Zero-point energy of ³⁹K⁸⁰Se from local energies

The ²Π state of ³⁹K⁸⁰Se, not rotating and with electron spin ignored, is modelled in cm⁻¹ on the whole line by

H = −0.6056 d²/dx² + V, V = 15800y² − 1200y³ + 1100y⁴, y = 1 − e⁻ˣ < 1.

Here x = 0.97(r − 2.999) for a bond length r in Å, and the reduced mass 26.193 u gives the kinetic coefficient K = 0.6056. V was fitted to CCSD(T)/def2-TZVPP energies from 2.69 to 3.43 Å (rms error 0.6 cm⁻¹ about its unrounded minimum) and made to keep a single well outside that range; the rounded numbers define H.

Enclose the lowest eigenvalue E₀, and test the spectroscopic formulas for ³⁹K⁸⁰Se against it. All claims are about this model, not about experiment.

Bounds, including any figure marked "at least", are rounded outwards (lower ones down, upper ones up). Slacks and percentages come from the printed numbers.

Expanding, V = 15800(x² − 1.076x³ + 0.7669x⁴ + …). Perturbation theory then gives levels Y₀₀ + ωₑ(v + ½) − ωₑxₑ(v + ½)², with ωₑ = 2√(0.6056·15800) = 195.637215, ωₑxₑ = 0.617899 and Dunham's constant Y₀₀ = 0.020796.

A Morse curve D(y − η)² has levels (2v + 1)√(KD)(1 − η) − K(v + ½)². With D = 15472.7 and η = 0, V minus that curve is about 327.3y² − 1200y³ + 1100y⁴, which is at least 0 (lowest at y = 0.000). So

E₀ ≥ √(0.6056·15472.7) − 0.6056/4 ≥ 96.64.

For A = d/dx + W(y), H = K A†A + U with U = V − KW² + K(1 − y)dW/dy, so E₀ ≥ min U. A linear W repeats the Morse comparison. A term wy² in W would cancel the −1200y³ at w ≈ −6.13, and keeps U bounded below for |w| < √(1100/0.6056) = 42.6. Take

W = −0.53793 + 161.58y − 6.13y²,
U ≈ 97.6776 − 0.001539y − 7.632y² − 0.3241y³ + 1077y⁴.

U has minima 97.6642 at y = −0.059 and 97.6639 at y = 0.060, so E₀ ≥ 97.663. That removes 98% of the Morse bound's slack. It is still 0.022 under the best upper bound below, 97.6848264. In an uncertified grid solution the discarded K⟨A†A⟩ accounts for 1.1×10⁻⁵ cm⁻¹, and the rest is the mean of U above the bound.

From above, take φ = exp(−161.04x − 161.6e⁻ˣ). Integrating by parts, 323.2⟨yⁿ⁺¹⟩ = (1.12 − n)⟨yⁿ⟩ + n⟨yⁿ⁻¹⟩, so ⟨y⟩ = 0.003465, ⟨y²⟩ = 0.0030953460, ⟨y³⟩ = 1.3016×10⁻⁵ and ⟨y⁴⟩ = 2.8656×10⁻⁵. The kinetic energy is 0.6056·161.04/2, and

E₀ ≤ ⟨H⟩ ≈ 48.762912 + 48.906468 − 0.015619 + 0.031521, at most 97.68529.

The local energy Hφ/φ ≈ 97.675 + 11.74y − 14.98y² − 1200y³ + 1100y⁴ has variance σ² = 0.27468. Also V ≥ 15480(y − 0.0002)² − 0.1, which puts E₁ above 288.9. Temple's inequality, E₀ ≥ ⟨H⟩ − σ²/(E₁ − ⟨H⟩), then lowers ⟨H⟩ by 0.27468/(288.9 − 97.68529) ≈ 0.001437, to E₀ ≥ 97.68384.

Now multiply φ by a polynomial F(y). Any positive ψ gives Barta's bound E₀ ≥ min Hψ/ψ, which is the factorization with W = −ψ′/ψ; a linear program chooses F for it. Temple's bound uses the F of lowest energy (Ritz's). Each slack is the distance below 97.6848264, relative to the anharmonic shift |E₀ − ωₑ/2| = 0.134.

degree ≤ | Barta | slack | Temple | slack | Ritz (upper) | time
0 | −67.09 | 123000% | 97.68384 | 0.74% | 97.68529 | 200 ms
2 | −13.37 | 82900% | 97.68389 | 0.70% | 97.68527 | 300 ms
4 | −5.57 | 77100% | 97.6848263 | 7.5×10⁻⁵% | 97.6848264 | 500 ms
6 | barely better | – | 97.6848263 | 7.5×10⁻⁵% | 97.6848264 | 800 ms
8 | none better | – | 97.6848263 | 7.5×10⁻⁵% | 97.6848264 | 1.6 s

As x → ∞ (y → 1) the local energy tends to V(1) − Kp² = 15700 − 0.6056·161.04² = −5.55869696 for every F that is positive at y = 1, because φ decays faster than the true state. No Barta bound of this form can pass that value.

No Barta bound in the table passes Temple's for φ alone. For ³⁹K⁸⁰Se the best enclosure is 97.6848263 ≤ E₀ ≤ 97.6848264 cm⁻¹. Hence ωₑ/2 = 97.819 is too high by at least 0.13, ωₑ/2 − ωₑxₑ/4 = 97.6641 is too low by at least 0.020 and ωₑ/2 − ωₑxₑ/4 + Y₀₀ = 97.684929 is too high by at least 0.00010.

Gaps and ratios use the printed bounds unless stated. Intermediate decimals and uncertified values are each rounded from full precision. The final lower bound is the table's at degree 4, and the worked certificates are lower rungs.